Cutting an acyclic C₁₁H₁₃ radical into fragments: lower bounds in the Hubbard model

The molecule is C₁₁H₁₃, with the SMILES [CH2]C=CC(C=C)=C(C=C)C=C. Its 11 carbons, numbered in that order, have one π orbital each, and the 10 bonds are 1–2–3–4–5–6, 7–8–9, 10–11, 4–7 and 7–10. The Hamiltonian is H = −t Σ hᵢⱼ + U Σ nᵢ↑nᵢ↓, where hᵢⱼ = Σσ (c†ᵢσ cⱼσ + h.c.) hops along a bond. Here t = 1 and U = 2, so energies are in units of t.

We bound E₀, the lowest energy of this finite lattice model with 11 π electrons, using interacting pieces of at most six atoms.

Bounds are rounded outwards (lower ones down, upper ones up), unless marked “about”. Gaps and percentages come from the printed numbers.

From above, the best determinant found gives −7.803 and a Lanczos vector of spin 1/2 over 213,444 determinants gives E₀ ≤ −8.568, with a hopping energy of −12.1. For a lower bound, put xᵢ = nᵢ − 1 and qᵢ = xᵢ²/2. Since Σxᵢ = 0, the on-site terms equal 2Σqᵢ. If H is cut into pieces, E₀ is at least the sum of their lowest eigenvalues, each taken over all electron numbers N and spins S (Anderson's bound).

Start with the connected triples. Each term is shared equally among those of the 11 pieces that contain it. Like pieces share a row.

piece | how many | N, S | energy ≥
−h₁₂ − (1/2)h₂₃ + 2q₁ + q₂ + (1/2)q₃ | 1 | 3, 1/2 | −1.58746
−(1/2)h₂₃ − (1/3)h₃₄ + q₂ + (1/2)q₃ + (2/7)q₄ | 1 | 3, 1/2 | −0.87401
−(1/3)(h₃₄ + h₄₅) + (1/2)q₃ + (2/7)q₄ + (2/3)q₅ | 1 | 3, 1/2 | −0.69727
−(1/3)h₃₄ − (1/4)h₄₇ + (1/2)q₃ + (2/7)(q₄ + q₇) | 1 | 3, 1/2 | −0.63858
−(1/3)h₄₅ − h₅₆ + (2/7)q₄ + (2/3)q₅ + 2q₆ | 3 | 3, 1/2 | −1.53832
−(1/3)h₄₅ − (1/4)h₄₇ + (2/7)(q₄ + q₇) + (2/3)q₅ | 3 | 3, 1/2 | −0.61418
−(1/3)(h₇₈ + h₇,₁₀) + (2/7)q₇ + (2/3)(q₈ + q₁₀) | 1 | 3, 1/2 | −0.67582

So E₀ ≥ −1.58746 − 0.87401 − 0.69727 − 0.63858 − 3×1.53832 − 3×0.61418 − 0.67582 = −10.93064. The pieces' ground states disagree: ⟨h₄₅⟩ is 0.60 in {4, 5, 6} but 1.47 in {4, 5, 7} (the symmetry-averaged trial state has 0.80), and ⟨q₄⟩ is 0.039 in {4, 5, 6} but 0.204 in {3, 4, 7} (the trial state has 0.189). Moving a little of a term to the piece where it contributes the higher energy raises the sum.

The next table tunes the shares, then adds a free-electron piece that spans the whole graph (its minimum is −Σ|one-electron levels|), and then lets overlapping pieces trade terms Sᵢ·Sⱼ, xᵢxⱼ and longer hops that cancel in the sum. A piece that lies inside a larger one is dropped.

pieces | how many | atoms in each | equal | tuned | free piece | trades | gap/hopping energy | seconds
bonds | 10 | 2 | −15.305 | −15.243 | −11.141 | −11.141 | 21% | 1.4
stars (an atom and its neighbours) | 7 | 3–4 | −10.052 | −9.292 | −9.291 | −9.252 | 5.7% | 2.0
connected triples | 11 | 3 | −10.931 | −9.903 | −9.617 | −9.558 | 8.2% | 2.5
connected sets of four | 15 | 4 | −11.375 | −9.201 | −9.201 | −9.082 | 4.2% | 4.0
bonds with all their neighbours | 6 | 4–6 | −10.543 | −9.106 | −9.106 | −8.944 | 3.1% | 8.4

For the bonds with all their neighbours, the three steps remove 73%, 0% and 8% of the equal shares' gap. Without the free piece, the tuned bonds do worse than simply dropping U, which gives about −13.02.

Here is a whole certificate on the bonds with all their neighbours, with the shares from the column “tuned” rounded. One piece is left with no terms. Copies are images under the symmetry (8↔10, 9↔11). A piece's slack is its mean in the symmetry-averaged trial state less its bound.

piece | copies | N, S | energy ≥ | slack
−(h₁₂ + h₂₃) − 0.25h₃₄ + 2(q₁ + q₂) + 1.6q₃ − 0.35q₄ | 1 | 4, 0 | −2.115 | 0.103
−0.55h₃₄ − 0.9h₄₅ − 0.5h₄₇ − h₅₆ + 0.3q₃ + 1.8q₄ + 2(q₅ + q₆) − 0.1q₇ | 1 | 5, 1/2 | −2.685 | 0.159
−0.2(h₃₄ + h₄₇) − 0.1h₄₅ − 0.05(h₇₈ + h₇,₁₀) + 0.1q₃ + 0.55q₄ + 0.3q₇ | 1 | tie, 5 to 7 electrons | −0.507 | 0.072
−0.15(h₄₇ + h₇,₁₀) − 0.8h₇₈ − h₈₉ + 0.9q₇ + 2(q₈ + q₉) | 2 | tie, 4 to 6 electrons | −1.905 | 0.108

So E₀ ≥ −2.115 − 2.685 − 0.507 − 2×1.905 = −9.117. The slacks of all copies add up to 0.550, which is this certificate's gap up to rounding, and 39% of that lies in the piece on {4, 7, 8, 9, 10} and its image. The best entry in the table of all the cuts gives −8.944 ≤ E₀ ≤ −8.568.